The mixture A₁₀B in a two-dimensional trap, with Gaussian forces

Ten bosons A of mass 3 and one particle B of mass 2 move in ℝ², each with p²/2m + ½mx² (ħ = ω = 1). A pair at distance r has V = exp(−r²) for AA and V = −1.5 exp(−r²) for AB. E is the ground-state energy.

Bounds, including those on the pairs' levels, are rounded outwards (lower ones down, upper ones up); a tiny safety margin can shift even round values. The gap and its percentage come from the printed numbers.

The total mass is 30 + 2 = 32. Post's identity makes H − 1 a sum of pair terms ½wp² + ½kr² + V, with k = mm′/32 and w = (m + m′)²/(32mm′). Bazley's projection certifies their levels.
pair | number | k | w | √(wk) | first order | level ≥
AA | 45 | 9/32 | 1/8 | 0.1875 | 0.1875 + 0.6000 | 0.5781
AB | 10 | 3/16 | 25/192 | 0.1563 | 0.1563 − 0.8182 | −0.9175
So E ≥ 1 + 45 × 0.5781 − 10 × 0.9175 = 17.8395.

The internal kinetic energy of A₁₀ can be reshared, since any normalized mix of pᵢ − P/N, pⱼ − P′/N′ and two species' relative momentum is conjugate to r, with P and P′ their total momenta. A share s from N bosons of total mass M gives like pairs w = 4s/M, and n unlike pairs √w = Σ√(s(N − 1)²/Mn) + √((M + M′)²/32MM′n). A gives 0.001 (was 15/16) to AA and 0.999 (was 1/16) to AB (0.29 s to optimize).
pair | w, rounded down | √(wk) | first order | level ≥
AA | 0.001 × 2/15 ≥ 0.00013333 | 0.006124 | 0.0061 + 0.9787 | 0.0061
AB | [√(0.999 × 27/100) + √(4/75)]² ≥ 0.56294 | 0.3249 | 0.3249 − 0.5489 | −0.4243
Now E ≥ 1 + 45 × 0.0061 − 10 × 0.4243 = −2.9685.

From above take exp(−½Σar²), with a = 0.091 for AA and 0.44 for AB. A pair has ⟨r²⟩ = R and ⟨exp(−r²)⟩ = (1 + R)^(−1), where R is its resistance in a network of conductances a. Modes within A have stiffness 10 × 0.091 + 1 × 0.44 = 1.35. Energies are rounded up.
pair | R | (1/2)a(1/m + 1/m′) | (1/2)kR | ⟨V⟩ | all such pairs
AA | 2/1.35 ≈ 1.4815 | 0.0304 | 0.2084 | 0.4030 | 28.8810
AB | (9/10)/1.35 + 1/4.400 ≈ 0.89394 | 0.1834 | 0.0839 | −0.7919 | −5.2460
With the centre of mass, E ≤ 24.6350.

So 17.8395 ≤ E ≤ 24.6350. The gap 6.7955 is 26% of the trial state's Σ|⟨V⟩| = 26.1, and resharing left a wider one, 27.6035, mostly because AA's share is so small that its level was certified only by dropping V. Gaussians of the unrounded widths overshoot the reshared levels by totals of 27.2405 for AA and 0.3117 for AB, leaving 0.0513 for the trial state's extra kinetic energy and rounding. Repulsion wins, as E is above the free 11.

Changing only AB gives:
V for AB | A's share to AB | Post | reshared | upper
1.5 exp(−r²) | 0.1 | 32.229 | 32.250 | 36.801
−0.75 exp(−r²) | 0.32 | 23.631 | 24.231 | 28.434
−3 exp(−r²) | 0.999 | 5.350 | −12.849 (dropping AA's V) | 16.222